The order of the low levels of Li₂⁴⁺ beside a charge −1 (line, R = 1.25 bohr)

Two electrons move in the continuum around fixed point charges: Li(1), X and Li(2) lie on a line in that order, with spacing R, where R = 1.25. In atomic units Ĥ = h₁ + h₂ + 1/r₁₂, with h = −∇²/2 − 3/r_Li(1) + 1/r_X − 3/r_Li(2). Energies omit the Coulomb energy among the centres, −2·3/1.25 + 9/2.5 = −1.2. The point group is D∞h, of whose rotations about the z axis only multiples of 45° are used to sort the states. Levels are numbered 1¹Σg⁺, 2¹Σg⁺, … in each sector. How much of their order can be proved?

Bounds are rounded outwards (lower ones down, upper ones up). Gaps come from the printed numbers.

The states of h below −0.74 are counted by the eigenvalues above 1 of its Birman–Schwinger kernel. Expanding that in 1950 Sturmians, with a bound on the rest, shows that eigenvalue number 24 is at most 0.96, so there are only 23: 5×σg + 4×σu + 3×πu + 2×πg + δg + δu. Gaussian orbitals |i⟩ approximate those, and 2×σu + πu + 2×σg + πg more allow for correlation. Bounds on their residuals prove h ≥ Σ eᵢ|i⟩⟨i| − 0.74(1 − P), where P projects on all 31. These are the main ones used below, with their radius about the centre of |charge|, their mean inverse distance from each kind of centre (which shows where they sit) and their e:

orbital | √⟨r²⟩ | ⟨1/r_Li(1)⟩ | ⟨1/r_X⟩ | e
1σg | 1.38 | 1.69 | 0.80 | −4.920
1σu | 1.39 | 1.71 | 0.78 | −4.888
2σg | 1.79 | 0.65 | 0.76 | −1.786
1πu | 2.02 | 0.56 | 0.60 | −1.764
3σg | 2.7 | 0.53 | 0.51 | −1.544
2σu | 2.8 | 0.53 | 0.42 | −1.512
1πg | 2.3 | 0.56 | 0.51 | −1.456

Without repulsion a configuration has its bare energy, the sum of its e. A state with an electron outside P is only known to lie above −4.920 − 0.74 = −5.660, a ceiling on every bound from these orbitals. Bazley's projection restores part of the repulsion: by Cauchy–Schwarz, 1/r₁₂ is at least the operator that is (Q r₁₂ Q)⁻¹ on a set Q of configurations and 0 elsewhere, so that replacement lowers every level. Here Q holds all 961 products, and the true Ĥ in the same space gives upper bounds (23 s). Each gap is relative to the level's distance below the one-electron ion at −4.919.

level | leading configuration (uncertified) | its bare energy | lower | upper | gap
1¹Σg⁺ | (1σg)² 52% | −4.920 − 4.920 = −9.840 | −9.414 | −9.411 | 0.067%
1³Σu⁺ | 1σg 1σu over 99% | −4.920 − 4.888 = −9.808 | −9.413 | −9.410 | 0.067%
1¹Σu⁺ | 1σg 1σu 96% | −4.920 − 4.888 = −9.808 | −8.246 | −8.079 | 5.3%
2¹Σg⁺ | (1σu)² 51% | −4.888 − 4.888 = −9.776 | −8.245 | −8.078 | 5.3%
1³Πu | 1σg 1πu 86% | −4.920 − 1.764 = −6.684 | −6.244 | −6.233 | 0.84%
1¹Πu | 1σg 1πu 82% | −4.920 − 1.764 = −6.684 | −6.231 | −6.218 | 1.0%
1³Σg⁺ | 1σg 2σg 66% | −4.920 − 1.786 = −6.706 | −6.224 | −6.217 | 0.54%
1¹Πg | 1σu 1πu 78% | −4.888 − 1.764 = −6.652 | −6.217 | −6.205 | 0.93%
1³Πg | 1σu 1πu 82% | −4.888 − 1.764 = −6.652 | −6.215 | −6.204 | 0.86%
3¹Σg⁺ | 1σg 2σg 42% | −4.920 − 1.786 = −6.706 | −6.205 | −6.194 | 0.86%
2³Σu⁺ | 1σu 2σg 56% | −4.888 − 1.786 = −6.674 | −6.203 | −6.197 | 0.47%
2¹Σu⁺ | 1σg 2σu 37% | −4.920 − 1.512 = −6.432 | −6.191 | −6.184 | 0.55%
2³Σg⁺ | 1σg 3σg 35% | −4.920 − 1.544 = −6.464 | −6.128 | −6.117 | 0.92%
3³Σu⁺ | 1σu 2σg 39% | −4.888 − 1.786 = −6.674 | −6.112 | −6.100 | 1.0%
4¹Σg⁺ | 1σg 2σg 49% | −4.920 − 1.786 = −6.706 | −6.097 | −6.069 | 2.4%
3¹Σu⁺ | 1σu 2σg 61% | −4.888 − 1.786 = −6.674 | −6.088 | −6.058 | 2.6%
4³Σu⁺ | 1σu 3σg 50% | −4.888 − 1.544 = −6.432 | −5.871 | −5.854 | 1.8%
3³Σg⁺ | 1σu 2σu 51% | −4.888 − 1.512 = −6.400 | −5.870 | −5.854 | 1.7%
2³Πg | 1σg 1πg 76% | −4.920 − 1.456 = −6.376 | −5.866 | −5.848 | 1.9%

The same calculation puts every other level at −5.845 or above, so exactly 7·1 + 2·2 + 7·3 + 3·6 = 50 states lie lower, counting each level's spin and spatial degeneracy. The proved order is {1¹Σg⁺, 1³Σu⁺} < {1¹Σu⁺, 2¹Σg⁺} < 1³Πu < {1¹Πu, 1³Σg⁺, 1¹Πg, 1³Πg, 3¹Σg⁺, 2³Σu⁺} < 2¹Σu⁺ < 2³Σg⁺ < 3³Σu⁺ < {4¹Σg⁺, 3¹Σu⁺} < {4³Σu⁺, 3³Σg⁺, 2³Πg}, with chains of overlapping enclosures in braces. Within braces, 1¹Πu lies below 1¹Πg, 1³Πg and 3¹Σg⁺; 1³Σg⁺ lies below 1³Πg and 3¹Σg⁺; 1¹Πg and 1³Πg lie below 2³Σu⁺. Repulsion puts 1³Πg below 3¹Σu⁺, although 1σu 1πu starts 0.022 above 1σu 2σg.

Separate Temple–Lehmann bounds with correlated Gaussians narrow 1¹Σg⁺ to [−9.411557, −9.4115468], 1³Σu⁺ to [−9.41060533, −9.41060119], 1¹Σu⁺ to [−8.0949331, −8.0949118] and 2¹Σg⁺ to [−8.093688, −8.093653]. That sharpens the order to 1¹Σg⁺ < 1³Σu⁺ < 1¹Σu⁺ < 2¹Σg⁺ < 1³Πu < {1¹Πu, 1³Σg⁺, 1¹Πg, 1³Πg, 3¹Σg⁺, 2³Σu⁺} < 2¹Σu⁺ < 2³Σg⁺ < 3³Σu⁺ < {4¹Σg⁺, 3¹Σu⁺} < {4³Σu⁺, 3³Σg⁺, 2³Πg}. Within braces, 1¹Πu lies below 1¹Πg, 1³Πg and 3¹Σg⁺; 1³Σg⁺ lies below 1³Πg and 3¹Σg⁺; 1¹Πg and 1³Πg lie below 2³Σu⁺.

Where one configuration makes up at least half of both a triplet and a singlet of the same symmetry, the best of these enclosures test Hund's rule. The means are those of the pure configuration in each spin:

configuration | levels | ⟨r₁₂⟩ | ⟨1/r₁₂⟩ | singlet − triplet | lower level
1σg 1σu | 1³Σu⁺, 1¹Σu⁺ | 2.60, 0.732 | 0.398, 1.87 | [1.31566809, 1.31569353] | triplet
1σg 1πu | 1³Πu, 1¹Πu | 2.30, 2.23 | 0.526, 0.579 | [0.002, 0.026] | triplet
1σu 1πu | 1³Πg, 1¹Πg | 2.28, 2.26 | 0.530, 0.573 | [−0.013, 0.010] | undecided
1σu 2σg | 2³Σu⁺, 3¹Σu⁺ | 2.14, 2.09 | 0.549, 0.633 | [0.109, 0.145] | triplet